Free energy of the lattice gas with at most three particles to a bond on the stacked square–octagon lattice

The infinite stacked square–octagon lattice has sites A, B, C and D in each cell (x,y,z). The bonds are A–A(0,0,1), A–B, A–C, A–D(0,−1,0), B–B(0,0,1), B–C(−1,0,0), B–D, C–C(0,0,1), C–D, D–D(0,0,1) and their translates, where a bare letter means cell 0. Each site holds n = 0 to 3 particles, and cᵢⱼ is 1 if nᵢ + nⱼ > 3 and otherwise 0. The Boltzmann weight has a factor (1 − cᵢⱼ) for each bond and 2^nᵢ for each site. Z sums these weights on a box of N sites with free boundaries. Bound p = lim (ln Z)/N, which is −βf per site.

Bounds are rounded outwards (lower ones down, upper ones up), and the gaps between them come from the printed numbers.

Label sublattices by x + y + z mod 2, and give the states 0, 1, 2, 3 independent probabilities (1/7, 2/7, 4/7, 0) on A₀, B₁, C₁ and D₀; (1/3, 2/3, 0, 0) on A₁, B₀, C₀ and D₁, which breaks no exclusion. By Gibbs–Bogoliubov, p is at least any state's entropy plus its mean log weight, here 0.7961 + (22/21) ln 2, so p ≥ 1.5222.

Order the sites by z, then y, then x, then letter, and write the weight as a product of one factor W per site, which depends on that site and on a few earlier ones, its shield. Summing over the last site turns its W into a number R(shield), and so on backwards, so each site multiplies Z by between min R and max R. Moving a positive factor from some sites in one W to their translates in another leaves p unchanged, and can make R more even. Each site is numbered 0, and its shield 1, 2, … is the first k of its list, but always includes those before the semicolon, with which it interacts.
A: D(0,−1,0), A(0,0,−1); C(−1,0,0), C(0,0,−1), B(0,0,−1), D(0,0,−1), B(1,0,−1)
B: A, C(−1,0,0), B(0,0,−1); D(0,0,−1), A(0,1,−1), C(0,0,−1), D(−1,0,0)
C: A, C(0,0,−1); B, B(1,0,−1), D(0,0,−1), D(1,−1,0), D(1,0,−1)
D: C, B, D(0,0,−1); A(0,1,−1), C(0,1,−1), B(0,1,−1), D(0,1,−1)
States that break an exclusion within the shield cannot occur, and are left out.

With nothing moved, only the sites that interact with site 0 matter.
A: W = (1 − c₀₁)(1 − c₀₂) · 2^n₀, so R(00) = 1 + 2 + 4 + 8 = 15, R(01) = R(10) = R(11) = 1 + 2 + 4 = 7, R(02) = R(12) = R(20) = R(21) = R(22) = 1 + 2 = 3, and otherwise R = 1.
B: W = (1 − c₀₁)(1 − c₀₂)(1 − c₀₃) · 2^n₀. The 64 sums run from R(003) = 1 to R(000) = 1 + 2 + 4 + 8 = 15.
C: W = (1 − c₀₁)(1 − c₀₂) · 2^n₀, so R(00) = 1 + 2 + 4 + 8 = 15, R(01) = R(10) = R(11) = 1 + 2 + 4 = 7, R(02) = R(12) = R(20) = R(21) = R(22) = 1 + 2 = 3, and otherwise R = 1.
D: W = (1 − c₀₁)(1 − c₀₂)(1 − c₀₃) · 2^n₀. The 64 sums run from R(003) = 1 to R(000) = 1 + 2 + 4 + 8 = 15.
Hence 1 × 1 × 1 × 1 ≤ e^(4p) ≤ 15 × 15 × 15 × 15, and 0.000 ≤ p ≤ 2.709.

At k = 2, move factors from 3 of B to 0 of B; 3 of D to 0 of D; 2 of A to 0 of A; 1 of A to 0 of D; 1 of C to 0 of A; 2 of C to 0 of C; 2 of D to 0 of B and 1 of D to 0 of C.
A: W = (1 − c₀₁)(1 − c₀₂) · 2^n₀ · (9/10)^(n₀² − n₁² − n₂²) · (8/9)^(n₀²), so R(00) = 5.312, R(01) = R(10) = 4.709, R(02) = R(20) = 3.963, R(03) = R(30) = 2.581, R(11) = 5.233, R(12) = R(21) = 4.403, R(13) = R(31) = 2.868, R(22) = 6.040, R(23) = R(32) = 3.934, R(33) = 6.662.
B: W = (1 − c₀₁)(1 − c₀₂)(1 − c₀₃) · 2^n₀ · (5/8)^(n₀ − n₃) · (13/14)^(n₀²). The 64 sums run from R(030) = 1.000 to R(002) = 2.560 + 2.971 = 5.531.
C: W = (1 − c₀₁)(1 − c₀₂) · 2^n₀ · (9/8)^(−n₀² + n₁² + n₂²) · (13/14)^(n₀²), so R(00) = 5.930, R(01) = R(10) = 5.071, R(02) = R(20) = 4.246, R(03) = R(30) = 2.887, R(11) = 5.705, R(12) = R(21) = 4.777, R(13) = R(31) = 3.247, R(22) = 6.801, R(23) = R(32) = 4.624, R(33) = 8.332.
D: W = (1 − c₀₁)(1 − c₀₂)(1 − c₀₃) · 2^n₀ · (5/6)^(n₀ − n₃) · (9/10)^(n₀²) · (14/13)^(n₁² + n₂²). The 64 sums run from R(003) = 1.728 to R(333) = 6.559.
Hence, rounding outwards, 2.581 × 1.000 × 2.886 × 1.728 ≤ e^(4p) ≤ 6.663 × 5.532 × 8.332 × 6.560, and 0.638 ≤ p ≤ 1.903.

Next, arbitrary moved factors are optimized for each side separately, the lower one by a local search. The upper bound is then the Markov entropy decomposition, which replaces the entropy per site by that of a site given its shield. Gaps are relative to Δ ≈ 1.55, the midpoint of the best bounds.
k | shield states | p ≥ | p ≤ | gap/Δ | time
2 | 160 | 1.495 | 1.737 | 16% | 0.2 s
3 | 232 | 1.495 | 1.648 | 9.9% | 0.2 s
4 | 580 | 1.495 | 1.599 | 6.7% | 0.4 s
5 | 1,740 | 1.495 | 1.571 | 4.9% | 0.9 s
6 | 5,520 | 1.495 | 1.570 | 4.8% | 4 s
7 | 14,408 | 1.495 | 1.569 | 4.8% | 11 s

The local search found no better lower bound with the larger shields, to the digits shown. No lower bound in the table beats the product state's, so the result is 1.5222 ≤ p ≤ 1.569. The Bethe approximation, 1.5387, is not excluded by the bounds. At k = 4, the upper bound is 2.709 with nothing moved, 1.737 with one-site factors and 1.599 with pairs, as with all factors.

The local distribution that attains the k = 7 upper bound has, uncertified, ⟨nᵢ⟩ = 1.010, against 1.048 in the product state. With the weight 2^(nᵢ) changed to w^(nᵢ), the bounds on p are these.
w | product state ≥ | k = 4 ≥ | k = 4 ≤
5/4 | 1.074 | 1.099 | 1.160
3/2 | 1.237 | 1.245 | 1.321
5/3 | 1.337 | 1.334 | 1.420
2 | 1.522 | 1.495 | 1.599
5/2 | 1.764 | 1.702 | 1.833
3 | 1.975 | 1.853 | 2.036
5 | 2.524 | 2.305 | 2.650